Bounds on ground-state correlations in the spinless t–V model on a two-dimensional net with hexagons and four sites per cell at n = 1/4

Spinless fermions move on an infinite two-dimensional lattice with sites A, B, C and D in each cell. Each cell's bonds, with the far end's cell offset in brackets, are of three types:
  α: A–D, A–D(1,1)
  β: B–C, C–B(1,1)
  γ: B–D, A–B(1,0)
Coordination numbers are 3 for A and D, 4 for B, and 2 for C.

  H = Σ_bonds [−t T_ij + V n_i n_j],

with T_ij = c†_i c_j + h.c. and n_i = c†_i c_i. Here t = 1 and V = 2. There are n = 1/4 fermions per site, or 1 per cell, and e is the ground-state energy per site. What can be proved about ⟨n(A00) n(D00)⟩ and ⟨T(B00,D00)⟩ and about other local means, in any ground state averaged over the translations and point symmetries of H? Sites are named by position, so B10 is site B of cell (1,0).

Bounds and proved ranges are rounded outwards (lower ends down, upper ends up). Percentages and ratios come from the printed numbers.

The state's expectation values (moments) have the given density, and obey four more kinds of constraint. Minimizing and maximizing a mean over all symmetric moments that do so is a semidefinite program, whose dual certifies the range.

Positivity: ⟨O†O⟩ ≥ 0 for every O on one bond, and for all linear combinations of the following. Operators are taken from windows: those of radius 0 to 2, counted in bonds, around the sites A00 B00 C00 D00 B11 D11 hold 6, 13 and 25 sites. The largest supplies c_i. That of radius 1 supplies n_i; c†_i c_j; c_i c_j; ñ_i c_j. Here a pair i, j is a bond; ñ_i = n_i − ½. Adjoints are included. Positivity is also imposed for all O on the sites A00 B00 C00 D00 B11 D11. These involve 599 moments and give e ≥ −0.5311.

Energy: a ground state lies below every trial state. Uncorrelated sites, filled at random, have energy 0.1875. A Hartree–Fock state in a tripled cell (densities that differ by up to 0.32 on equivalent sites) gives e ≤ −0.4576. Separate strips holding 11/12 of the bonds, in matrix-product states of bond dimension 120, give e ≤ −0.4540. So the moments' energy is held below −0.4576.

Stationarity: ⟨[H, O]⟩ = 0 for every number-conserving O. A search among O of low degree gave 15 independent equations with no new moments, raising the bound to −0.5304. Examples follow.
O = c†_i c_j − h.c., with i = D10, j = B10, gives after merging equivalent terms
  2⟨n(A10)⟩ − 2⟨n(B10)⟩ − 2⟨T(A10,B10)⟩ + 2⟨T(C10,D10)⟩ + ⟨T(A00,D10)⟩ + 4⟨n(A10) T(B10,D10)⟩ − 4⟨n(C10) T(B10,D10)⟩ − 2⟨n(A00) T(B10,D10)⟩ = 0.
Without stationarity, the moments found at the lowest and highest ⟨n(A00) n(D00)⟩ make it −0.28 and 0.75.
O = c†_i c_j − h.c., with i = C11, j = B11, gives after merging equivalent terms
  −2⟨n(B11)⟩ + 2⟨n(C11)⟩ + 2⟨T(C11,D11)⟩ − ⟨T(B11,B22)⟩ + ⟨T(C00,C11)⟩ − 4⟨n(D11) T(B11,C11)⟩ + 2⟨n(B11) T(C11,B22)⟩ − 2⟨n(C00) T(B11,C11)⟩ = 0.
Without stationarity, the moments found at the lowest and highest ⟨n(A00) n(D00)⟩ make it −0.08 and 0.02.

Stability: the state is a ground state of H − μN for some chemical potential μ, so ⟨O†[H − μN, O]⟩ ≥ 0. This is imposed for linear combinations of one-site operators from the window of radius 1. Since μ is unknown, they have to conserve N. For Hermitian O it is the sum rule ⟨[O, [H, O]]⟩ ≥ 0:
  O = n(A00) gives 2⟨T(A00,D00)⟩ + ⟨T(A00,B10)⟩ ≥ 0.

The table has the proved ranges as constraints are added, and then as some are weakened again.
constraints | ⟨n(A00) n(D00)⟩ | ⟨T(B00,D00)⟩ | seconds
single bonds and energy | 0.000 to 0.160 | −0.085 to 0.708 | 0.1
positivity and energy | 0.000 to 0.077 | 0.059 to 0.648 | 2
+ stationarity | 0.000 to 0.063 | 0.089 to 0.603 | 2
+ stability | 0.000 to 0.063 | 0.089 to 0.603 | 3
no energy ceiling | 0.000 to 0.445 | −0.071 to 0.621 | 2
no energy ceiling and no stability | 0.000 to 0.462 | −0.617 to 0.621 | 2
For ⟨n(A00) n(D00)⟩, stationarity narrows the range by 18%. With no ceiling it is 7.1 times as wide. For ⟨T(B00,D00)⟩, stationarity narrows the range by 13%. With no ceiling it is 1.3 times as wide, and there stability cuts 44% of the range.

With all constraints, the proved ranges are these, beside uncertified values.
mean | bonds apart | proved range | best trial state
⟨n(A00)⟩ | 0 | 0.137 to 0.362 | 0.238
⟨n(B00)⟩ | 0 | 0.157 to 0.544 | 0.359
⟨n(C00)⟩ | 0 | 0.035 to 0.376 | 0.166
⟨T(B00,D00)⟩ | 1 | 0.089 to 0.603 | 0.406
⟨T(A00,D00)⟩ | 1 | 0.063 to 0.538 | 0.301
⟨T(B00,C00)⟩ | 1 | 0.117 to 0.526 | 0.349
⟨T(A00,B00)⟩ | 2 | −0.051 to 0.247 | 0.118
⟨T(A00,A11)⟩ | 2 | −0.208 to 0.365 | 0.105
⟨n(A00) n(D00)⟩ | 1 | 0.000 to 0.063 | 0.024
⟨n(B00) n(C00)⟩ | 1 | 0.000 to 0.064 | 0.020
⟨n(B00) n(D00)⟩ | 1 | 0.000 to 0.073 | 0.026
⟨n(B00) n(B11)⟩ | 2 | 0.000 to 0.356 | 0.116
⟨n(A00) n(D10)⟩ | 2 | 0.000 to 0.251 | 0.060
⟨n(A00) n(A11)⟩ | 2 | 0.000 to 0.230 | 0.047
⟨n(C00) n(D00)⟩ | 2 | 0.000 to 0.143 | 0.032
⟨n(C00) n(C11)⟩ | 2 | 0.000 to 0.278 | 0.021

The energy itself is known to 11% of the 0.6451 gained over the uncorrelated sites: −0.5304 ≤ e ≤ −0.4576.